A renormalized lower bound for the XZ chain in a field

Each site n ∈ ℤ has a spin ½, with Pauli matrices Xₙ, Yₙ, Zₙ, and

H = Σₙ [−XₙXₙ₊₁ − ZₙZₙ₊₁ − 0.5 Zₙ].

Bound the ground-state energy per site, e, by consistent marginals that a matrix-product tensor compresses.

Bounds are rounded outwards (lower ones down, upper ones up). Gaps come from the printed numbers.

Take the matrix-product state with A(↑) = [[5, 0], [0, 1]] and A(↓) = [[0, 2], [2, 0]]. On the entries 11, 12, 22 of a symmetric M, its transfer map M → ΣAMAᵀ is [[25, 0, 4], [0, 9, 0], [4, 0, 1]], with leading eigenvalue 13 + 4√10 ≈ 25.65. Contracting with the fixed point [[0.860, 0], [0, 0.140]] (shown rounded) on both sides gives ⟨XₙXₙ₊₁⟩ = 0.3157, ⟨ZₙZₙ₊₁⟩ = 0.9000 and ⟨Zₙ⟩ = 0.9014, so e ≤ −1.6664. Bond dimension χ = 16 gives e ≤ −1.668638. The best product state found has −1.500000, which puts the correlation energy at about 0.168638. Gaps to −1.668638, in brackets below, are fractions of that.

Minimizing the energy over density matrices of a window whose left and right marginals agree gives e ≥ −2.119 on 2 sites (267%), −1.716 on 3 (28%), −1.693 on 4 (14%), −1.6756 on 5 (4.1%), −1.6719 on 6 (1.9%), −1.6700 on 7 (0.81%) and −1.66923 on 8 (0.35%), the last in 7 s.

Beyond six sites, keep only ω = (1⊗W⊗1)ρ(1⊗W⊗1)ᵀ, of side 4χ², where W sends the inner spins to the product of their matrices: ↑↑ → [[25, 0], [0, 1]], ↑↓ → [[0, 10], [2, 0]], ↓↑ → [[0, 2], [10, 0]], ↓↓ → [[4, 0], [0, 4]], and so on. If R and L multiply in one more spin's matrix on the right and on the left, the next length's ω′ ⪰ 0 has tr_right ω′ = (1⊗R)ω(1⊗R)ᵀ and tr_left ω′ = (L⊗1)ω(L⊗1)ᵀ. The state is also averaged over the rotation by π about z, which the six-site ρ must respect. The true state meets all these conditions whatever the tensor, so each entry below is a lower bound on e. A column ends when it stalls, closes the gap or grows costly.

sites | side of ρ | the tensor above | a χ = 3 tensor with energy −1.66843 | a χ = 4 tensor with energy −1.668632
8 | 256 | −1.66923 (0.35%), 0.09 s | −1.66923 (0.35%), 0.2 s | −1.66923 (0.35%), 2 s
12 | 4096 | −1.66877 (0.078%), 0.2 s | −1.668713 (0.044%), 0.9 s | −1.668668 (0.018%), 9 s
16 | 65536 | −1.66876 (0.072%), 0.2 s | −1.668697 (0.035%), 2 s | −1.668641 (0.0018%), 17 s
24 | 2²⁴ | −1.66876 (0.072%), 0.4 s | −1.668697 (0.035%), 3 s | −1.668639 (0.00059%), 34 s

Compression leaves a gap of 0.000001 at best in this table, 592 times smaller than the 0.000592 of eight full sites. A random χ = 2 tensor gives −1.66878 (0.084%) on 12 sites. Altogether −1.668639 ≤ e ≤ −1.668638. The lower bound comes from the table's entry for 24 sites and χ = 4, and the upper from the state with χ = 16, by separate certificates that are not printed.

uncertified mean | optimum on 24 sites, χ = 4 | a trial state of large χ
XₙXₙ₊₁ | 0.3415 | 0.3415
ZₙZₙ₊₁ | 0.8855 | 0.8855
Zₙ | 0.8832 | 0.8832